Two-photon Rabi model with a Kerr term: lowest level of a sector

A doublet (σz = ±1, σ₊ = σ₋† = |↑⟩⟨↓|) couples to an untruncated oscillator a. In units of a's quantum,
H = a†a + 1.5σz + 0.25a†²a² + 0.6(a² + a†²)(σ₊ + σ₋).
Enclose the lowest energy E among the states that H connects to |1,↓⟩ (one quantum).

Bounds are rounded outwards (lower ones down, upper ones up). Gaps, misses and percentage errors come from the printed numbers.

a²σ₊ annihilates |1,↓⟩, and a†²σ₊ and a†²σ₋ alternately generate |1,↓⟩, |3,↑⟩, |5,↓⟩, |7,↑⟩, |9,↓⟩, …. In this chain d(n) = ⟨n|H|n⟩ and β(n) = ⟨n−1|H|n⟩², counting sites from 0.
|4j+1,↓⟩: d(2j) = (4j+1) − 1.5 + 0.25(4j+1)(4j) = 4j² + 5j − 0.5, β(2j) = 0.36(4j+1)(4j).
|4j+3,↑⟩: d(2j+1) = (4j+3) + 1.5 + 0.25(4j+3)(4j+2) = 4j² + 9j + 6, β(2j+1) = 0.36(4j+3)(4j+2).
Thus d = −0.5, 6, 8.5, 19, 25.5, 40, 50.5, 69, … and β = 0, 2.16, 7.2, 15.12, 25.92, 39.6, 56.16, 75.6, ….

For any weight q > 0, a link can lower the energy by at most qψ(n)² + (β/q)ψ(n−1)², by a completed square. So H ≥ diag R, with R(n) = d(n) − q(n) − β(n+1)/q(n+1) and q(0) = 0. The weights q(2j) = 1.6(4j+1) and q(2j+1) = 2(4j+3) give, for n ≥ 1,
R(2j) = 4j² + 5j − 0.5 − 1.6(4j+1) − 0.18(4j+2) = 4j² − 2.12j − 2.46,
R(2j+1) = 4j² + 9j + 6 − 2(4j+3) − 0.225(4j+4) = 4j² + 0.1j − 0.9.
So R = −0.86, −0.9, −0.58, 3.2, 9.3, … and E ≥ R(1) = −0.9.

Now keep sites 0 to 4 exact. For the tail, q(2j) = 1.6(4j+1) and q(2j+1) = 2.5(4j+3) give, for n ≥ 1,
R(2j) = 4j² + 5j − 0.5 − 1.6(4j+1) − 0.144(4j+2) = 4j² − 1.976j − 2.388,
R(2j+1) = 4j² + 9j + 6 − 2.5(4j+3) − 0.225(4j+4) = 4j² − 1.9j − 2.4.
Beyond site 4, R(n) ≥ R(5) = 9.8 ≥ x = −0.86, so there the pivots of H − x, eliminated inwards by p(n) = d(n) − x − β(n+1)/p(n+1), are at least q(n). From q(5) = 27.5, rounding down:
p(4): 26.36 − 39.6/27.5 → 24.92
p(3): 19.86 − 25.92/24.92 → 18.819
p(2): 9.36 − 15.12/18.819 → 8.556
p(1): 6.86 − 7.2/8.556 → 6.018
p(0): 0.36 − 2.16/6.018 → 0.001
All are positive, so E ≥ −0.86. The state ψ = (50, −12, 4, −1) has Σψ² = 2661 and Σdψ² = −1250 + 864 + 136 + 19 = −231, and the links subtract 2(600√2.16 + 48√7.2 + 4√15.12) ≥ 2052.3, so ⟨H⟩ ≤ (−231 − 2052.3)/2661 ≤ −0.858.

The coupling lowers the level by S = d(0) − E ≈ 0.359. Each row is a separate certificate, whose pivots keep more digits than the worked ones.
last site kept | lower (pivots) | upper (chain cut there) | gap/S | time
1 | −0.863 | −0.816 | 0.13 | 3 ms
2 | −0.8593 | −0.8549 | 0.012 | 3 ms
3 | −0.85915 | −0.85872 | 0.0012 | 3 ms
4 | −0.858960 | −0.858945 | 4.2e-5 | 3 ms
5 | −0.85895538 | −0.85895472 | 1.8e-6 | 3 ms
6 | −0.858954990 | −0.858954978 | 3.3e-8 | 3 ms

The bound −0.9 misses by 11% of S, of which 98.3% is ⟨R⟩ − R(1) and 1.7% the dropped squares. Uncertified, ⟨a†a⟩ ≈ 1.14 and ⟨σz⟩ ≈ −0.888.

Second-order perturbation theory about site 0 gives −0.5 − 2.16/6.5 ≈ −0.83231, which is too high by 7.4% of S. Fourth order adds (2.16/6.5²)(2.16/6.5 − 7.2/9) ≈ −0.02391, and the sum, −0.85622, is too high by 0.76% of S. Without the odd links (rotating-wave approximation) the lowest level is the unpaired |1,↓⟩, at −0.5, which is too high by 100% of S.

With the couplings scaled by λ, new round weights, and the miss and S taken from each row's upper bound:
λ | bound from the least R | E | its miss/S
0.25 | −0.52250 | [−0.52087, −0.52086] | 7.9%
0.5 | −0.59000 | [−0.58462, −0.58461] | 6.4%
1.5 | −1.580 | [−1.403, −1.402] | 20%
2 | −3.300 | [−2.417, −2.416] | 46%
3 | −10.22 | [−6.88, −6.87] | 53%